Dicke model of 2 + 10 + 20 qubits with a diamagnetic term

Qubits with Pauli matrices X, Y, Z form groups of N = 2, 10 and 20, and Σₛ sums over group s. They couple to an untruncated mode through q = a + a† and yₛ = ΣₛXᵢ/√Nₛ. In units of a's quantum,
H = a†a + 0.5Σ₁Zᵢ + 0.75Σ₂Zᵢ + Σ₃Zᵢ + 0.25q² + 0.5qy₁ + 0.5qy₂ + 0.6qy₃.
Enclose the ground energy E over all spin sectors, and ⟨q²⟩.

Bounds are rounded outwards (lower ones down, upper ones up), and product states' energies are rounded up. Gaps come from the printed numbers.

With |A|² = A†A, a†a = |a − a†|²/4 + q²/4 − 1/2, so the commuting coordinates x = (q, y₁, y₂, y₃) have the potential xᵀKx/4, with K = [2, 1, 1, 1.2; 1, 0, 0, 0; 1, 0, 0, 0; 1.2, 0, 0, 0]. The qubits' splittings are Δ = 1, 1.5, 2. If each group were an oscillator (Holstein–Primakoff), the squared frequencies would be the eigenvalues of diag(1, 1, 1.5, 2)(K + diag(0, 1, 1.5, 2)), so z⁴ − 9.25z³ + 24.37z² − 16.39z − 3.48 = 0 and z ≈ −0.168, 1.42, 2.81, 5.18. A negative root means that ⟨X⟩ = 0 is unstable at large N, so there is no estimate. A product state with ⟨X⟩ = 0.748, 0.318, 0.209, and each mode in its best Gaussian state, gives E ≤ −28.393. Ritz's method on 1911 permutation-symmetric states about ⟨X⟩ = 0 gives E ≤ −28.695, a gain of C ≈ 0.302.

From below, subtract |A|²/4 for one operator A on each mode and each qubit, as if the ground state were a Gaussian in x.
For a: A = (a − a†) + 1.1q + 0.662y₁ + 0.449y₂ + 0.428y₃. Its commutator leaves (1.1 − 1)/2 = 0.05.
For a qubit of group 1: A = −icY + 1.261(X − y₁/√2) + (0.432q + 1.045y₁ − 0.1y₂ − 0.075y₃)/√2. Its own X has the weight 1.261 + (1.045 − 1.261)/2 = 1.153, so c = 1/1.153 ≈ 0.86730 makes the commutator supply 0.5Z. In the sum over the group, Σ(X − y/√N)² = N − y² and its cross terms cancel, so the group costs 2(c² + 1.261²)/4 ≤ 1.172.
For a qubit of group 2: A = −icY + 1.267(X − y₂/√10) + (0.509q − 0.175y₁ + 1.176y₂ − 0.07y₃)/√10. Its own X has the weight 1.267 + (1.176 − 1.267)/10 = 1.2579, so c = 1.5/1.2579 ≈ 1.1925, and the cost is 10(c² + 1.267²)/4 ≤ 7.569.
For a qubit of group 3: A = −icY + 1.435(X − y₃/√20) + (0.584q − 0.158y₁ − 0.085y₂ + 1.365y₃)/√20. Its own X has the weight 1.435 + (1.365 − 1.435)/20 = 1.4315, so c = 2/1.4315 ≈ 1.39714, and the cost is 20(c² + 1.435²)/4 ≤ 20.057.
Let W's rows be the linear forms in x that end each A. What is left of K is
K + diag(0, 1.261², 1.267², 1.435²) − WᵀW = [0.003239, 0.001707, 0.000356, 0.00007; 0.001707, 0.004263, −0.000368, −0.001541; 0.000356, −0.000368, 0.003487, −0.001327; 0.00007, −0.001541, −0.001327, 0.002291].
That is positive semidefinite, with the nonzero pivots 0.0032, 0.0034, 0.0034, 7.9e-4, so E ≥ 0.05 − 1.172 − 7.569 − 20.057 = −28.748.

With more digits, and with parts of W left out:
restriction | lower bound | gap/C | time
no x in the mode's A (adiabatic) | −29.101 | 1.3 | 20 ms
W diagonal | −30.687 | 6.6 | 20 ms
no q in the qubits' A | −29.002 | 1.0 | 20 ms
no y in the mode's A | −29.020 | 1.1 | 20 ms
no restriction | −28.742 | 0.16 | 20 ms

Re-optimized squares give H + 0.05q² ≥ −28.612 and H − 0.05q² ≥ −28.967. Subtracting E ≤ −28.695 and dividing shows 1.66 ≤ ⟨q²⟩ ≤ 5.44 in the ground state, where a's vacuum has 1.

With one thing changed, and C taken afresh in each row:
change | product state's ⟨X⟩ | its energy | oscillator estimate | E | gap/C
mode–qubit couplings × 0.25 | 0, 0, 0 | −28.2928932 | −28.3062315 | [−28.3062129, −28.3062067] | 4.7e-4
× 0.5 | 0, 0, 0 | −28.29289 | −28.35070 | [−28.35027, −28.35013] | 0.0024
× 0.75 | 0, 0, 0 | −28.2928 | −28.4500 | [−28.4450, −28.4433] | 0.011
× 1.5 | 0.989, 0.895, 0.787 | −35.718 | unstable | [−35.979, −35.790] | 2.6
× 2 | 0.997, 0.97, 0.931 | −53.868 | unstable | [−54.046, −53.895] | 5.6
each N × 4 | 0.748, 0.318, 0.209 | −114.195 | unstable | [−114.562, −114.426] | 0.59
each N × 20 | 0.748, 0.318, 0.209 | −571.808 | unstable | [−572.177, −572.026] | 0.69